How much charge puts SiF²²⁺'s 2pπ level at −50?

An electron in ℝ³ has H = −½Δ − λ(14/r_A + 9/r_B) in atomic units, with A and B fixed 0.1 apart. 2pπ is the lowest level with axial angular momentum 1. We enclose the coupling λ at which its energy is −50.

Bounds are rounded outwards (lower ones down, upper ones up), and the denominator ⟨P·WP⟩ is rounded down. Gaps come from the printed bounds.

Put ξ = (r_A+r_B)/0.1, η = (r_B−r_A)/0.1 and ψ = (x+iy)e^(−0.5ξ)P(ξ,η), with AB along z. Times 2r_Ar_B, the equation becomes LP = λWP, with W = 2.3ξ + 0.5η ≥ 1.8 and
LP = −(ξ²−1)(P_ξξ − P_ξ) − 4ξ(P_ξ − 0.5P) − (1−η²)(P_ηη − 0.25P) + 4ηP_η.
L is symmetric for the weight [(ξ²−1)(1−η²)]e^(−ξ), under which ξ and η are independent, with ⟨ξ⟩ = 7/2, ⟨ξ²⟩ = 15, ⟨ξ³⟩ = 155/2, ⟨ξ⁴⟩ = 473, ⟨η²⟩ = 1/5, ⟨η⁴⟩ = 3/35, ⟨η⁶⟩ = 1/21 and ⟨η⁸⟩ = 1/33.

λ is the lowest eigenvalue of this problem, and Temple's bound needs a floor ρ under the second. The values of 1/λ are the eigenvalues of the attraction relative to −½Δ + 50. For one charge Z they are (1/10)Z times 1/2 (once), 1/3, 1/4, …, from hydrogen's levels at m = 1. By Weyl's inequality, the sum's second is at most A's second plus B's first. So 1/λ₂ ≤ (7/5)(1/3) + (9/10)(1/2), and ρ = 12/11 will do. Adding the two top ones already gives λ ≥ 20/23.

L acts as
L(1) = 0.25 + 2ξ − 0.25η²,
L(η) = 4.25η + 2ξη − 0.25η³,
L(ξ) = −1 − 3.75ξ + 3ξ² − 0.25ξη²,
L(η²) = −2 + 10.25η² + 2ξη² − 0.25η⁴,
so P = 100 + ξ + 11η + 3η² has LP = 18 + 196.25ξ + 46.75η + 3ξ² + 22ξη + 5.75η² + 5.75ξη² − 2.75η³ − 0.75η⁴ and WP = 230ξ + 50η + 2.3ξ² + 25.8ξη + 5.5η² + 6.9ξη² + 1.5η³.
Then ⟨P·LP⟩/⟨P·WP⟩ ≈ 79485.000/89017.198, the mean, is between 0.892917 and 0.892918, so λ ≤ 0.892918. The residual f = LP − 0.89WP is
18 − 8.45ξ + 2.25η + 0.953ξ² − 0.962ξη + 0.855η² − 0.391ξη² − 4.085η³ − 0.75η⁴.
Averaged over η, f² is about 328.09 − 309.04ξ + 107.43ξ² − 16.255ξ³ + 0.90821ξ⁴, and its exact coefficients give ⟨f²⟩ ≤ 27.8. The variance is at most ⟨f²/W⟩/⟨P·WP⟩, and W ≥ 1.8 puts that under 27.8/(1.8×89017.198) ≤ 0.000174. Temple's bound, mean − variance/(ρ − mean), is λ ≥ 0.892917 − 0.000174/(12/11 − 0.892918) ≥ 0.89203.

Goerisch's device recovers what W ≥ 1.8 wastes: for any polynomial w, ⟨f²/W⟩ ≤ 2⟨fw⟩ − ⟨Ww²⟩ + ⟨(f−Ww)²⟩/1.8. From 15.5 at w = 0, the best w of degrees (0,1) in ξ and η gives 12.1 (λ ≥ 0.892230), (1,2) gives 9.97 (λ ≥ 0.892351), (1,4) gives 9.91 (λ ≥ 0.892354), (2,6) gives 5.88 (λ ≥ 0.892583) and (4,8) gives 4.16 (λ ≥ 0.892680).

At w = 0, dropping any term but the 100 from 100 + ξ + 11η + 3η² leaves [0.879, 0.895] without 11η, [0.8907, 0.8932] without ξ and [0.8907, 0.8930] without 3η².

Lehmann's method maximizes Temple's bound over all P of given degrees in ξ and η, still with ρ = 12/11. The small w has the same degrees as P, and the large w, which the gap refers to, one more in ξ and two more in η. Each row raises whichever degree turns out to help more.
degrees | λ ≥ (small w) | λ ≥ (large w) | λ ≤ | gap/λ | time
(0,0) | 0.8770 | 0.8885 | 0.8945 | 0.67% | 3 ms
(0,1) | 0.8895 | 0.8916 | 0.8932 | 0.18% | 5 ms
(1,1) | 0.89114 | 0.89231 | 0.89296 | 0.073% | 10 ms
(1,2) | 0.89243 | 0.89265 | 0.89291 | 0.029% | 10 ms
(2,2) | 0.892743 | 0.892806 | 0.892888 | 0.0092% | 40 ms
(3,2) | 0.892830 | 0.892853 | 0.892884 | 0.0035% | 60 ms
(4,2) | 0.892859 | 0.892870 | 0.892883 | 0.0015% | 90 ms
(5,2) | 0.8928692 | 0.8928763 | 0.8928827 | 0.00072% | 0.2 s

By scaling, charges 14 and 9 at the distance 0.1λ have the energy (−50)/λ². By the virial theorem, distance times energy falls as they part, so SiF²²⁺ at 0.1 has 2pπ below (−50)/0.892883 ≤ −55.99.